At which order in the interaction does each density-matrix bound fail? ClF₂⁺, (14e, 9o)

The model geometry is C2v, with these bond lengths in Å: each Cl–F 1.57. Angle: F1–Cl–F2 103°. H is the Coulomb Hamiltonian of 14 electrons in the 9 active orbitals of a ¹A₁ CASSCF/cc-pVDZ solution, with 10 inner orbitals (6 a₁, 1 b₁, 3 b₂) kept full. The orbitals listed are the canonical Hartree–Fock orbitals of this H. This finite model is defined by its integrals in double precision, and its lower bounds say nothing about the continuum.

Orbitals (C2v labels; main atomic weights):
1 (a₁): mixed; F 2p 66%, Cl 3p 27%
2 (b₂): σ(Cl–F); F 2p 66%, Cl 3p 32%
3 (b₁): π(Cl–F); F 2p 71%, Cl 3p 28%
4 (a₂): nonbonding π; F 2p 100%
5 (b₂): nonbonding; F 2p 99%
6 (a₁): in-plane π*(Cl–F); F 2p 78%, Cl 3p 16%
7 (b₁): π*(Cl–F); Cl 3p 72%, F 2p 28%
8 (a₁): σ*(Cl–F); Cl 3p 42%, F 2p 40%
9 (b₂): σ*(Cl–F); Cl 3p 58%, F 2p 32%

The determinant Φ with occupations |222222200⟩ lies at −657.7680 hartree. E is H's lowest singlet eigenvalue, in millihartree (mEh) from there, and −E will be called the correlation energy. Now let F be Φ's Fock operator and H(λ) = F + λ(H − F), with integrals again in double precision. E(λ) is its lowest singlet eigenvalue minus ⟨Φ|H(λ)|Φ⟩. How do the lower bounds on E(λ)/λ² depend on λ?

Energy bounds are rounded outwards (lower ones down, upper ones up). The gaps and percentages that follow come from the printed numbers, and are rounded up where marked ≤.

⟨H⟩ is linear in the one- and two-electron density matrices (the moments), so its minimum under conditions that every state obeys is a lower bound, here certified in interval arithmetic. The minimizing moments are called the optimum. With annihilators a, occupations n = a†a and their total N, ⟨B†B⟩ ≥ 0 for any linear combination B of monomials aa (D), a†a† (Q) or a†a (G). For aaa (T1) or a†aa (T2), the three-electron terms cancel in ⟨B†B + BB†⟩ ≥ 0. The moments are spin-invariant, and obey the sum rules ⟨X(N − 14)⟩ = ⟨XS_z⟩ = 0 for X = 1 or a†a.

The orbital energies are −1197, −1158, −1110, −1043, −1007, −996, −842, −124, −84 mEh. As λ → 0, E/λ² tends to the MP2 energy. In it, moving electrons i,j → a,b gives −c(x² + y² − xy)/Δ, with the repulsion integrals x = (i,a|j,b) and y = (i,b|j,a), the rise Δ in orbital energies, and c = 1, 2 or 4 orderings of the indices. The largest terms are:
1,2 → 8,9: (1,8|2,9) = 95 and (1,9|2,8) = 36, so −4×(95² + 36² − 95×36)/2147 = −12.9
2,6 → 8,9: (2,8|6,9) = 72 and (2,9|6,8) = 54, so −4×(72² + 54² − 72×54)/1946 = −8.7
2,2 → 9,9: (2,9|2,9) = 129, so −129²/2148 = −7.7
1,1 → 8,8: (1,8|1,8) = 118, so −118²/2146 = −6.5
5,6 → 8,9: (5,8|6,9) = 50 and (5,9|6,8) = 0, so −4×(50² + 0² − 50×0)/1795 = −5.6
6,6 → 9,9: (6,9|6,9) = 84, so −84²/1824 = −3.9
2,5 → 8,8: (2,8|5,8) = 56, so −2×56²/1917 = −3.3
From unrounded integrals, all terms add up to −60.87 (uncertified).

Bounds on E/λ², from above by the numerically exact full-CI state Ψ, with each gap as a share of that correlation energy. Pauli caps each spin orbital at one electron, and – was not solved. At λ = 2, the lowest state is no longer one that resembles Φ.
λ | weight of Φ | upper | D+Pauli | DQ | DG | DQG | DQG+T1 | DQG+T1+T2
1/32 | 0.99997 | −61.4 | −473353 (770833%) | −129.8 (111%) | – | – | – | –
1/16 | 0.99988 | −61.968 | −239279 (386033%) | −130.2 (110%) | −70.43 (14%) | −62.708 (1.2%) | – | –
1/8 | 0.9995 | −63.1267 | −122219 (193509%) | −131.0 (108%) | −72.12 (14%) | −63.866 (1.2%) | −63.593 (0.74%) | −63.1269 (≤ 0.00032%)
1/4 | 0.9978 | −65.6484 | −63554 (96710%) | −133.6 (104%) | −75.98 (16%) | −66.423 (1.2%) | −66.156 (0.77%) | −65.6498 (0.0021%)
1/2 | 0.9893 | −71.6276 | −33783 (47065%) | −145.4 (103%) | −86.09 (20%) | −72.652 (1.4%) | −72.367 (1.0%) | −71.6401 (0.017%)
1 | 0.931 | −88.8291 | −18590 (20828%) | −254.9 (187%) | −130.3 (47%) | −91.75 (3.3%) | −91.24 (2.7%) | −88.9921 (0.18%)
2 | 0.000 | −251.18 | −9904 (3843%) | −589 (134%) | −367.4 (46%) | −269.85 (7.4%) | −269.21 (7.2%) | −262.24 (4.4%)
−1/2 | 0.9938 | −54.1722 | −60793 (112122%) | −135.4 (150%) | −73.14 (35%) | −55.976 (3.3%) | −55.350 (2.2%) | −54.1840 (0.022%)
−1 | 0.973 | −51.4108 | −31919 (61986%) | −159.2 (210%) | −769 (1396%) | −56.99 (11%) | −55.87 (8.7%) | −51.5824 (0.33%)
seconds at λ = 1 | – | – | 0.07 | 0.1 | 0.1 | 0.2 | 0.4 | 3.8

If a gap in E goes as λᵖ, then doubling λ multiplies the gap in E/λ² by 2ᵖ⁻².
conditions | λ | p
D+Pauli | 1/32 to 1/16 | 2 + log₂(239217.032/473291.6) = 1.0
DQ | 1/32 to 1/16 | 2 + log₂(68.232/68.4) = 2.0
DG | 1/16 to 1/8 | 2 + log₂(8.9933/8.462) = 2.1
DQG | 1/16 to 1/8 | 2 + log₂(0.7393/0.740) = 2.0
DQG+T1 | 1/8 to 1/4 | 2 + log₂(0.5076/0.4663) = 2.1
DQG+T1+T2 | 1/2 to 1 | 2 + log₂(0.1630/0.0125) = 5.7
To judge by these couplings: D+Pauli fails already at first order; DQ, DG and DQG get the second-order (MP2) term wrong; DQG+T1+T2 has an error that falls much faster than λ²; the order is not clear for DQG+T1.

An eigenvalue is the least value of a condition's mean square over B with coefficients of norm 1. These are uncertified, like the moments below (– if above −10⁻⁵).
λ | 1/8 | 1/4 | 1/2 | 1 | 2 | −1/2 | −1
G at the DQ optimum | −0.0018 | −0.0073 | −0.034 | −0.53 | −1.0 | −0.032 | −0.16
T1 at the DQG optimum | −0.00001 | −0.00005 | −0.00029 | −0.0025 | −0.071 | −0.00028 | −0.0021
T2 at the DQG optimum | −0.00002 | −0.00011 | −0.00057 | −0.0042 | −0.12 | −0.00046 | −0.0038

At λ = 1/4, the DQ optimum violates G, for example on orbitals 8, 9 [σ*(Cl–F)]. Take B₁ = a†₉↓a₈↓ and B₂ = a†₈↑a₉↑.
rounded mean of | Ψ | DQ
B₁†B₁ = n₈↓(1−n₉↓) = n₈↓ − n₈↓n₉↓ | 0.0011 | 0.0010
B₂†B₂ = (1−n₈↑)n₉↑ = n₉↑ − n₈↑n₉↑ | 0.0009 | 0.0001
B₁†B₂ = a†₈↓a₉↓a†₈↑a₉↑ = a†₈↑a†₈↓a₉↓a₉↑ | 0.0004 | 0.0012
In the last column the cross term's size exceeds the Cauchy–Schwarz limit √(0.0010×0.0001) = 0.0003. For B = B₁ − B₂, ⟨B†B⟩ = 0.0010 + 0.0001 − 2×0.0012 = −0.0013, against 0.0012 in Ψ.

At λ = 1/4, the DQG optimum violates T2, for example on orbitals 2 [σ(Cl–F)], 5 [nonbonding], 6 [in-plane π*(Cl–F)] and 8, 9 [σ*(Cl–F)]. Take B₁ = a†₂↓a₉↑a₅↑, B₂ = a†₆↓a₈↑a₅↑ and B₃ = a†₅↓a₉↑a₅↑ (braces are anticommutators).
rounded mean of | Ψ | DQG
{B₁†, B₁} = (1−n₂↓)n₅↑n₉↑ + n₂↓(1−n₅↑)(1−n₉↑) = n₂↓ − n₂↓n₅↑ − n₂↓n₉↑ + n₅↑n₉↑ | 0.000569 | 0.000627
{B₂†, B₂} = n₅↑(1−n₆↓)n₈↑ + (1−n₅↑)n₆↓(1−n₈↑) | 0.000194 | 0.000227
{B₃†, B₃} = n₅↑(1−n₅↓)n₉↑ + (1−n₅↑)n₅↓(1−n₉↑) | 0.000219 | 0.000197
{B₁†, B₂} = −[n₅↑ + (1−n₅↑)]a†₆↓a†₉↑a₈↑a₂↓ = −a†₆↓a†₉↑a₈↑a₂↓ | 0.000266 | 0.000312
{B₁†, B₃} = −[n₅↑n₉↑ − (1−n₅↑)(1−n₉↑)]a†₅↓a₂↓ = (1 − n₅↑ − n₉↑)a†₅↓a₂↓ | 0.000039 | 0.000052
{B₂†, B₃} = −[n₅↑ + (1−n₅↑)]a†₅↓a†₈↑a₉↑a₆↓ = −a†₅↓a†₈↑a₉↑a₆↓ | 0.000102 | 0.000153
For B = 2B₁ − 5B₂ + 3B₃, the last column gives ⟨B†B + BB†⟩ = 4×0.000627 + 25×0.000227 + 9×0.000197 − 20×0.000312 + 12×0.000052 − 30×0.000153 = −0.000250, against 0.001185 in Ψ.

At λ = 2, the DQ optimum violates G, for example on orbitals 4 [nonbonding π] and 6 [in-plane π*(Cl–F)]. For B = a†₆↑a₄↓, B†B = n₄↓(1−n₆↑) = n₄↓ − n₄↓n₆↑ has the mean 0.012 in Ψ, but −0.394 in that optimum.

At λ = 2, the DQG optimum violates T1, for example on orbitals 3 [π(Cl–F)], 4 [nonbonding π] and 7 [π*(Cl–F)]. Take B₁ = a₇↑a₄↓a₄↑ and B₂ = a₇↓a₇↑a₃↑.
rounded mean of | Ψ | DQG
{B₁†, B₁} = n₄↑n₄↓n₇↑ + (1−n₄↑)(1−n₄↓)(1−n₇↑) = 1 − n₄↑ − n₄↓ − n₇↑ + n₄↑n₄↓ + n₄↑n₇↑ + n₄↓n₇↑ | 0.005 | 0.058
{B₂†, B₂} = n₃↑n₇↑n₇↓ + (1−n₃↑)(1−n₇↑)(1−n₇↓) | 0.008 | 0.022
{B₁†, B₂} = −[n₇↑ + (1−n₇↑)]a†₄↑a†₄↓a₇↓a₃↑ = −a†₄↑a†₄↓a₇↓a₃↑ | −0.003 | −0.060
In the last column the cross term's size exceeds the Cauchy–Schwarz limit √(0.058×0.022) = 0.036. For B = B₁ + B₂, ⟨B†B + BB†⟩ = 0.058 + 0.022 − 2×0.060 = −0.040, against 0.007 in Ψ.

At λ = −1, the DG optimum violates Q, for example on orbitals 3 [π(Cl–F)] and 4 [nonbonding π]. For B = a†₃↑a†₄↑, B†B = (1−n₃↑)(1−n₄↑) = 1 − n₃↑ − n₄↑ + n₃↑n₄↑ has the rounded mean 0.000 in Ψ, but −0.075 in that optimum.

The DQ gap is 4.0 times the DG gap with repulsion (λ = 1), and 0.15 times it with attraction (λ = −1).